Three strictly correlated electrons in a nanocrystal of 16 cubes

In continuous space, the density ρ is constant on unit cubes, listed with their lowest corners: A (1,2,0) 0.05, B (1,0,1) 0.15, C (2,0,1) 0.15, D (0,1,1) 0.1, E (1,1,1) 0.35, F (2,1,1) 0.35, G (1,2,1) 0.2, H (2,2,1) 0.2, J (1,0,2) 0.15, K (2,0,2) 0.15, L (1,1,2) 0.3, M (2,1,2) 0.3, P (3,1,2) 0.1, Q (1,2,2) 0.2, R (2,2,2) 0.2, Y (3,2,2) 0.05. Pairs at distance d repel with w = 1/d. V is the least mean repulsion of any plan, a joint distribution of the 3 positions with density ρ.

Bounds on V are rounded outwards (lower ones down, upper ones up). Gaps come from the printed numbers.

With ∫rρ = (6.05, 4.8, 5.9) and ∫r²ρ = 35.800, the mean d² of a pair is at most (35.800 − 94.453/3) ≈ 4.316, which would need a fixed centre of mass. As w is falling and convex in d², V ≥ 1.444.

A plan on cell centres becomes a continuous one, with the same distances, when all particles slide together across their cells. This one gives V ≤ 1.736:
probability | cells | d² | repulsion, rounded
0.05 | AFL | 3, 5, 2 | 0.577 + 0.447 + 0.707 = 1.731
0.15 | BGM | 4, 3, 3 | 0.500 + 0.577 + 0.577 = 1.654
0.05 | CGM | 5, 2, 3 | 0.447 + 0.707 + 0.577 = 1.731
0.1 | CHL | 4, 3, 3 | 0.500 + 0.577 + 0.577 = 1.654
0.075 | DFL | 4, 2, 2 | 0.500 + 0.707 + 0.707 = 1.914
0.025 | DFR | 4, 6, 2 | 0.500 + 0.408 + 0.707 = 1.615
0.1 | EHM | 2, 2, 2 | 0.707 + 0.707 + 0.707 = 2.121
0.025 | EJR | 2, 3, 5 | 0.707 + 0.577 + 0.447 = 1.731
0.15 | EKR | 3, 3, 4 | 0.577 + 0.577 + 0.500 = 1.654
0.075 | EPQ | 5, 2, 5 | 0.447 + 0.707 + 0.447 = 1.601
0.125 | FJQ | 3, 3, 4 | 0.577 + 0.577 + 0.500 = 1.654
0.025 | FLP | 2, 2, 4 | 0.707 + 0.707 + 0.500 = 1.914
0.05 | FLY | 2, 3, 5 | 0.707 + 0.577 + 0.447 = 1.731

For a lower bound, take any plan and round each coordinate up or down at random, independently and without bias, to a mesh of spacing h. That adds a variance of h²/6 on average, so if w″ ≤ κ the repulsion rises by at most κh²/6 for each pair and axis, or 3κh²/2 in all. Lowering 1/d to (3c² − d²)/(2c³) for d < c makes κ = 2/c³. Whatever the plan, each cell's weight goes equally to its corners, giving node occupations m. So for any potential u on the nodes, the rounded plan costs at least the mesh bound, Σmu + min(repulsion − Σu), minimized over all their configurations. For h = 1 and c = 2.3, with an optimal u rounded:
y = 2, z = 0, x = 1, 2: m = 0.00625, 0.00625; u = 0.09, 0.145
y = 3, z = 0, x = 1, 2: m = 0.00625, 0.00625; u = 0, 0.035
y = 0, z = 1, x = 1, 2, 3: m = 0.01875, 0.0375, 0.01875; u = 0.119, 0.181, 0.119
y = 1, z = 1, x = 0, 1, 2, 3: m = 0.0125, 0.075, 0.125, 0.0625; u = 0.087, 0.27, 0.377, 0.273
y = 2, z = 1, x = 0, 1, 2, 3: m = 0.0125, 0.0875, 0.14375, 0.06875; u = 0.087, 0.295, 0.403, 0.298
y = 3, z = 1, x = 1, 2, 3: m = 0.03125, 0.05625, 0.025; u = 0.171, 0.232, 0.171
y = 0, z = 2, x = 1, 2, 3: m = 0.0375, 0.075, 0.0375; u = 0.178, 0.266, 0.181
y = 1, z = 2, x = 0, 1, 2, 3, 4: m = 0.0125, 0.13125, 0.2375, 0.13125, 0.0125; u = 0.127, 0.374, 0.493, 0.377, 0.13
y = 2, z = 2, x = 0, 1, 2, 3, 4: m = 0.0125, 0.14375, 0.2625, 0.15, 0.01875; u = 0.142, 0.4, 0.519, 0.403, 0.145
y = 3, z = 2, x = 1, 2, 3, 4: m = 0.05, 0.1, 0.05625, 0.00625; u = 0.229, 0.318, 0.232, 0.035
y = 0, z = 3, x = 1, 2, 3: m = 0.01875, 0.0375, 0.01875; u = 0.119, 0.178, 0.119
y = 1, z = 3, x = 1, 2, 3, 4: m = 0.05625, 0.1125, 0.06875, 0.0125; u = 0.267, 0.374, 0.27, 0.09
y = 2, z = 3, x = 1, 2, 3, 4: m = 0.0625, 0.125, 0.08125, 0.01875; u = 0.292, 0.4, 0.295, 0.09
y = 3, z = 3, x = 1, 2, 3, 4: m = 0.025, 0.05, 0.03125, 0.00625; u = 0.168, 0.229, 0.171, 0
Rounded down, Σmu is 0.9967 and the minimum is 0.3110, with particles at (1, 2, 1), (2, 0, 2) and (3, 3, 3).

Finer meshes, with upper bounds from sliding plans across cells of side h (the best of which stands for V in gap/V), give
h | nodes | c | mesh bound | 3κh²/2, rounded up | V ≥ | V ≤ | gap/V | time
1 | 50 | 2.3 | 1.307 | 0.247 | 1.060 | 1.736 | 42% | 0.04 s
1/2 | 241 | 1.9 | 1.464 | 0.110 | 1.354 | 1.592 | 15% | 2 s
None of these lower bounds beats the first one, from the moments.

Averages over the finest plan (uncertified):
one electron in | the others' centre | nearest neighbour
A, around (1.5, 2.5, 0.5) | (2.1, 1.3, 2.2) | 2.0
B, around (1.5, 0.5, 1.5) | (2.1, 2.0, 2.1) | 1.8
C, around (2.5, 0.5, 1.5) | (1.9, 2.0, 2.0) | 1.8
D, around (0.5, 1.5, 1.5) | (2.3, 1.7, 2.1) | 2.0
E, around (1.5, 1.5, 1.5) | (2.4, 1.7, 2.3) | 1.6
F, around (2.5, 1.5, 1.5) | (1.6, 1.7, 2.3) | 1.6
G, around (1.5, 2.5, 1.5) | (2.3, 1.2, 2.1) | 1.7
H, around (2.5, 2.5, 1.5) | (1.8, 1.1, 2.1) | 1.7
J, around (1.5, 0.5, 2.5) | (2.1, 2.0, 1.9) | 1.8
K, around (2.5, 0.5, 2.5) | (1.9, 2.0, 1.8) | 1.9
L, around (1.5, 1.5, 2.5) | (2.4, 1.7, 1.6) | 1.6
M, around (2.5, 1.5, 2.5) | (1.7, 1.7, 1.6) | 1.6
P, around (3.5, 1.5, 2.5) | (1.7, 1.7, 1.9) | 1.9
Q, around (1.5, 2.5, 2.5) | (2.1, 1.1, 1.8) | 1.7
R, around (2.5, 2.5, 2.5) | (1.8, 1.2, 1.8) | 1.7
Y, around (3.5, 2.5, 2.5) | (1.7, 1.4, 1.9) | 2.0